The vertical singlet–triplet gap of cycl[3.3.3]azine, by partitioning

Cycl[3.3.3]azine, C₁₂H₉N, has the SMILES C1=CC2=CC=CC3=CC=CC(=C1)N23, whose order numbers its heavy atoms. It is held planar, with these (y, z) in Å and their images under y → −y: C1 (2.43, 1.40), C2 (2.44, 0.02), C3 (1.22, −0.71), C4 (1.20, −2.12), C5 (0, −2.81), C10 (−1.23, 2.10), C11 (0, 1.41), N13 (0, 0). Hydrogens lie on the outer bisectors, with C–H = 1.09 Å. Ĥ is the Coulomb Hamiltonian of 6 of its 14 valence π electrons (82 electrons in all are frozen) in 9 orbitals: π₅² π₆² π₇² of Hartree–Fock (RHF) in 6-31G, and the 6 virtual π combinations closest to the STO-3G space. Its rounded integrals define a finite-basis problem, not the continuum one. Energies are in mEh, with totals counted from E(RHF) = −513.874 Eh. The Fock levels are π₅ −349, π₆ −349, π₇ −192, π₈ 136 (19% on N13), π₉ 203, π₁₀ 203, π₁₁ 375 (17% each on C1 and C9), π₁₂ 376 (22% on C5) and π₁₃ 478. Percentages are uncertified weights of orbitals on atoms and, below, of vectors in excitations i → a of the RHF determinant (only the largest are listed). The active orbitals are then relaxed to minimize the mean energy of the two states below (CASSCF), and keep their names.

Bound G = E(triplet) − E(singlet) between the lowest states of each spin in these orbitals (labels in C₂v), from growing sets of perturbatively selected configurations. Bounds are rounded outwards. Widths are taken from the printed bounds; other table entries, intermediate steps and diagnostics use unrounded values.

As an exception, the bounds on G come from the printed bounds on the two energies. The Ritz bound U is rounded up.

Each set starts from the heaviest configuration in its spin's lowest state, as found by an untimed diagonalization. The kept configurations give a Ritz bound U, with residual r. Replacing Ĥ's block among the others by anything smaller gives a lower bound, as a small Schur complement. Two choices are a flat floor q, and a scaled diagonal U + κ(D − U), with D each configuration's mean energy. The best q and κ are found from that whole block, and proved by Cholesky factorizations. For small r, the scaled bound is usually about U − e₂/κ, where e₂ = Σr²/(D − U) is the second-order correction.

The singlet (1280 ¹A₁ states) starts from RHF's occupations. Its largest second-order terms are 5.18 (π₇² → π₁₀²), 4.99 (π₇² → π₉²) and 4.41 (π₅ π₇ → π₈ π₉). With a residual norm of 180.75 and q = 113, the flat bound is 56.98 − √(56.02² + 180.75²) ≈ −132.3.
kept | ms | U | ‖r‖ | q | flat bound | e₂ | κ | scaled bound | state that limits κ
1 | 640 | 1.0 | 181 | 113 | −132.3 | 52.7 | 0.35 | −99.4 | 43% π₇ → π₉
7 | 630 | −15.8 | 157 | 116 | −122.5 | 32.9 | 0.38 | −85.7 | 39% π₇ → π₉
25 | 680 | −35.2 | 107 | 118 | −99.0 | 12.7 | 0.42 | −65.1 | 38% π₇ → π₉
86 | 590 | −45.3 | 56.9 | 148 | −67.3 | 2.82 | 0.52 | −51.4 | 24% π₇ → π₉
238 | 630 | −47.6 | 29.8 | 244 | −51.2 | 0.636 | 0.66 | −48.7 | 26% π₆ π₇ → π₈²
576 | 1200 | −48.239 | 10.4 | 341 | −48.546 | 0.0685 | 0.73 | −48.339 | 2.3% π₅² π₆ π₇ → π₁₁² π₁₂²
With 238 kept, the scaled bound is 0.39 under the uncertified −48.310, and the flat one 2.9. Plain U − e₂ is no bound: with 25 kept it gives −47.9, above that −48.310.

The triplet (1716 ³B₂ states) starts from π₇ → π₈. Left outside is a state that is 87% π₇ → π₁₀, too low for a useful κ. With a residual norm of 184.69 and q = 61, the flat bound is 65.11 − √(4.11² + 184.69²) ≈ −119.7.
kept | ms | U | ‖r‖ | q | flat bound | e₂ | κ | scaled bound | state that limits κ
1 | 670 | 69.3 | 185 | 61 | −119.7 | – | – | – | 87% π₇ → π₁₀
8 | 1400 | 44.5 | 159 | 61 | −108.8 | 38.7 | 0.12 | −79.4 | 84% π₇ → π₁₀
28 | 1500 | 27.7 | 116 | 64 | −77.8 | 17.9 | 0.23 | −32.2 | 81% π₇ → π₁₀
106 | 1300 | 13.6 | 65.9 | 76 | −57.6 | 4.69 | 0.37 | 0.0 | 79% π₇ → π₁₀
305 | 1600 | 9.7 | 36.9 | 190 | −0.3 | 1.14 | 0.66 | 7.7 | 21% π₆ → π₈
773 | 2600 | 8.57 | 12.7 | 568 | 8.25 | 0.112 | 0.74 | 8.40 | 3.3% π₅² π₆² π₇ → π₉ π₁₀ π₁₁ π₁₂ π₁₃
With 305 kept, the scaled bound is 0.75 under the uncertified 8.450, and the flat one 8.8. Plain U − e₂ is no bound: with 28 kept it gives 9.8, above that 8.450. Ignoring the signs outside the kept 305, as Gershgorin's discs do, would cut κ from 0.66 to −0.68.

Factorizations show that no other symmetry of either spin in this space falls below its bound. Row by row, with the better lower bound, G lies in [−120.7, 168.7], [−63.6, 130.2], [3.0, 92.8], [45.3, 65.0], [55.3, 58.4] and [56.639, 56.909]. The last is [1.5412, 1.5486] eV, with a width of 0.48% of the uncertified |G| = 56.76 mEh. In this space the singlet is lower, as row 3 is the first to show.